A particle in a hexomino

· · A B C
D E F · ·

A to F are unit squares. Bound the lowest eigenvalue λ of the continuum −∇² in the lettered region, with ψ = 0 on its walls. Which shared edges matter most to the lower bound?

Bounds are rounded outwards (lower ones down, upper ones up). Gaps and losses come from the printed bounds.

Enlarging the region lowers λ, so the enclosing 5×2 box gives λ ≥ π²(1/25 + 1/4) ≥ 2.862. Rounding it into a disc of the same area 6 also lowers it (Faber–Krahn), so λ ≥ 2.4048²π/6 ≥ 3.028. Along a wall-to-wall chord of length ℓ, the kinetic energy is at least π²/ℓ² per unit probability. Summed over the axis-parallel chords through a point, 1/ℓ² is 1/9 + 1/4 = 13/36 in A and F; 1/9 + 1 = 10/9 in B, C, D and E. So λ ≥ 13π²/36 ≥ 3.564.

The inscribed 3×1 rectangle ABC gives λ ≤ 10π²/9 ≤ 10.97. A better trial state mixes the normalized ground states of three rectangles, each extended by zero: u₁ on ABC (3×1, level 10.97), u₂ on DEF (3×1, level 10.97) and u₃ on AF (1×2, level 12.34). Where they overlap, (∫uᵢuⱼ, ∫∇uᵢ·∇uⱼ) is (0.214, 0.767) for u₁u₃ and u₂u₃. These are rounded to the safe side, and ψ = u₁ + u₂ + u₃ has ∫ψ² ≥ 3.856 and ∫|∇ψ|² ≤ 37.348, so λ ≤ 9.686.

Hersch's method gives each shared edge its own number p, and adds p∫ψ² over that edge to the energy on one side and −p∫ψ² on the other, which changes nothing in total. Each square then separates into intervals with these Robin coefficients at their ends (∞ at walls), and λ is at least the lowest square's level. The table gives each interval's two coefficients and its ground state, with rounded constants and coordinates measured within the square, and adds up the exact levels, each rounded down.

square | x ends: ground state | y ends: ground state | level ≥
A | (∞, 1.6): sin(2.20x) | (0, ∞): cos(πy/2) | 4.83 + 2.46 = 7.29
B | (−1.6, 1.7): sinh(1.60(1−x) + 1.7) | (∞, ∞): sin(πy) | −2.55 + 9.86 = 7.31
C | (−1.7, ∞): sinh(1.55(1−x)) | (∞, ∞): sin(πy) | −2.42 + 9.86 = 7.44
D | (∞, −1.7): sinh(1.55x) | (∞, ∞): sin(πy) | −2.42 + 9.86 = 7.44
E | (1.7, −1.6): sinh(1.60x + 1.7) | (∞, ∞): sin(πy) | −2.55 + 9.86 = 7.31
F | (1.6, ∞): sin(2.20(1−x)) | (∞, 0): sin(πy/2) | 4.83 + 2.46 = 7.29

Hence λ ≥ 7.29, set by A and F. Subdividing tightens this. Each row below uses the optimal p on its grid for the lower bound, and Rayleigh–Ritz with piecewise biquadratic functions for the upper one. Graded parts grow as 1:3:5:… from both ends.

parts per side | numbers p | functions | lower | upper | gap/upper | time
1 | 5 | 11 | 7.31 | 8.79 | 17% | 20 ms
2 equal | 34 | 69 | 7.83 | 8.65 | 9.5% | 20 ms
4 equal | 164 | 329 | 8.19 | 8.57 | 4.4% | 40 ms
8 equal | 712 | 1425 | 8.38 | 8.55 | 2.0% | 0.1 s
8 graded | 712 | 1425 | 8.446 | 8.531 | 1.0% | 80 ms
16 graded | 2960 | 5921 | 8.504 | 8.528 | 0.28% | 0.4 s

The certificate's 7.29 closes 75% of the gap between the chords' 3.564 and the upper bound 8.528.

The undivided squares give 7.311 with optimal p. Here one edge at a time is held at p = 0, a plain Neumann cut, and the others are re-optimized.

edge | size of its best p | λ ≥ | loss
A–B or E–F | 1.60 | 6.109 | 1.202
B–C or D–E | 1.74 | 7.258 | 0.053
A–F | 0 | 7.311 | <0.001

The largest p, 1.74 at B–C (tied with one other), isn't the most needed: its two squares hold 12% of the best trial state, and those of A–B hold 49%.